A two-dimensional exciton with Rashba coupling in both bands

In effective atomic units, H = ½p² + 1.5(σ_xp_y − σ_yp_x) + 0.75(τ_xp_y − τ_yp_x) − 1/r describes the relative motion at zero total momentum, with Pauli matrices σ and τ for the two carriers and no exchange. Enclose E, the second level with J_z = L_z + (σ_z + τ_z)/2 = 0 and even parity under x → −x combined with σ_xτ_x, in the 2D continuum.

Bounds are rounded outwards (lower ones down, upper ones up), and each ε up to which W ≥ 0 is proved is rounded down. Gaps and percentages come from the printed numbers.

The mirror parity makes the two helicities equal, so the couplings add. Without the attraction, H₀ has in this sector the lowest band ½p² − √((2.25p_y)² + (2.25p_x)²). Its minimum is at |p| = 2.25, where the energy is E₀ = −2.25²/2 = −81/32. Below, a label (m, spin) stands for its normalized projection on the mirror sector, so that m = 0 with ↑↓ has the spinor (|↑↓⟩ + |↓↑⟩)/√2.

Giving 0.11p² to the attraction puts its second level in this sector, n = 3/2, at −(2/9)/0.22. Then the band of H₀ − 0.11p² starts at −2.25²/1.56 = −675/208. Together, E ≥ −4.2553.

To prove E ≥ ε, show that H − ε has at most one negative eigenvalue. For a share t of the kinetic energy, write H − ε = [t(p² + λ²)/2 − 1/r] + W. The bracket is diagonal in the Sturmians, which are Coulomb functions with the common exponent λ and ⟨1/r⟩ = 1. Its entries are tλn − 1, with n = radial nodes + |m| + ½, so only the first few are negative. If W ≥ 0, then W ≥ WP(PWP)⁻¹PW for any projector P (Aronszajn), and with P on a few Sturmians that leaves a finite matrix.

Now P takes all Sturmians with n ≤ N. The upper bound is Rayleigh–Ritz's in the same shells, with its own λ, and both are checked in interval arithmetic.
N | functions | λ | t | lower | upper | gap/binding | seconds, given λ
3/2 | 3 | 2.7 | 0.18 | −3.75 | −0.2 | 8.4 | 0.008
5/2 | 5 | 2.6 | 0.15 | −3.49 | −1.9 | 3.8 | 0.008
9/2 | 9 | 2.6 | 0.102 | −3.18 | −2.66 | 1.2 | 0.009
13/2 | 13 | 2.6 | 0.083 | −3.050 | −2.869 | 0.43 | 0.008
19/2 | 19 | 2.6 | 0.072 | −2.974 | −2.939 | 0.083 | 0.008
27/2 | 27 | 2.6 | 0.069 | −2.9556 | −2.9526 | 0.0071 | 0.008
39/2 | 39 | 2.6 | 0.069 | −2.953992 | −2.953940 | 1.2e-4 | 0.009
55/2 | 55 | 2.6 | 0.069 | −2.95396620 | −2.95396601 | 4.5e-7 | 0.01
The binding energy obeys 0.42271601 ≤ E₀ − E ≤ 0.42271620, and relative gaps use its lower end. The earlier lower bound falls short of the best upper one by 308% (shared kinetic energy).

At N = 39/2 and λ = 2.6, a small t leaves more Sturmians with tλn < 1, and a large t makes W ≥ 0 fail sooner:
t | 1/(tλ) | W ≥ 0 is proved up to ε = | lower
0.007 | 54.9 | −2.5728 | none found
0.02 | 19.2 | −2.6506 | −2.977
0.04 | 9.62 | −2.7720 | −2.95412
0.069 | 5.57 | −2.9521 | −2.953992
0.13 | 2.96 | −3.3489 | −3.350

The best Ritz function's moments (uncertified) are ⟨1/r⟩ ≈ 0.765, ⟨r⟩ ≈ 1.80, ⟨σ_xp_y − σ_yp_x⟩ ≈ −2.29, ⟨τ_xp_y − τ_yp_x⟩ ≈ −2.29 and ⟨σ·τ⟩ ≈ 1.00. The weights of abs(m) = 0 and 1 are 0.5079 and 0.4921.

Other levels, bounded the same way:
sector | level | lower | upper | level − E ≥ | ≤
J_z = 0, odd mirror parity | 1 | −2.51857 | −2.51856 | 0.43539 | 0.43541
J_z = 1 | 1 | −4.92154 | −4.92152 | −1.96758 | −1.96755
J_z = 2 | 1 | −3.37006 | −3.37005 | −0.41610 | −0.41608
J_z = 0, even mirror parity | 1 | −5.73586 | −5.73585 | −2.78190 | −2.78188

Varying a factor on the coupling:
factor | E₀ | binding at least | at most
0.3 | −0.2278 | 0.30996 | 0.30997
0.7 | −1.240 | 0.39146 | 0.39147
1 | −81/32 | 0.42271 | 0.42272
1.4 | −4.96125 | 0.44683 | 0.44684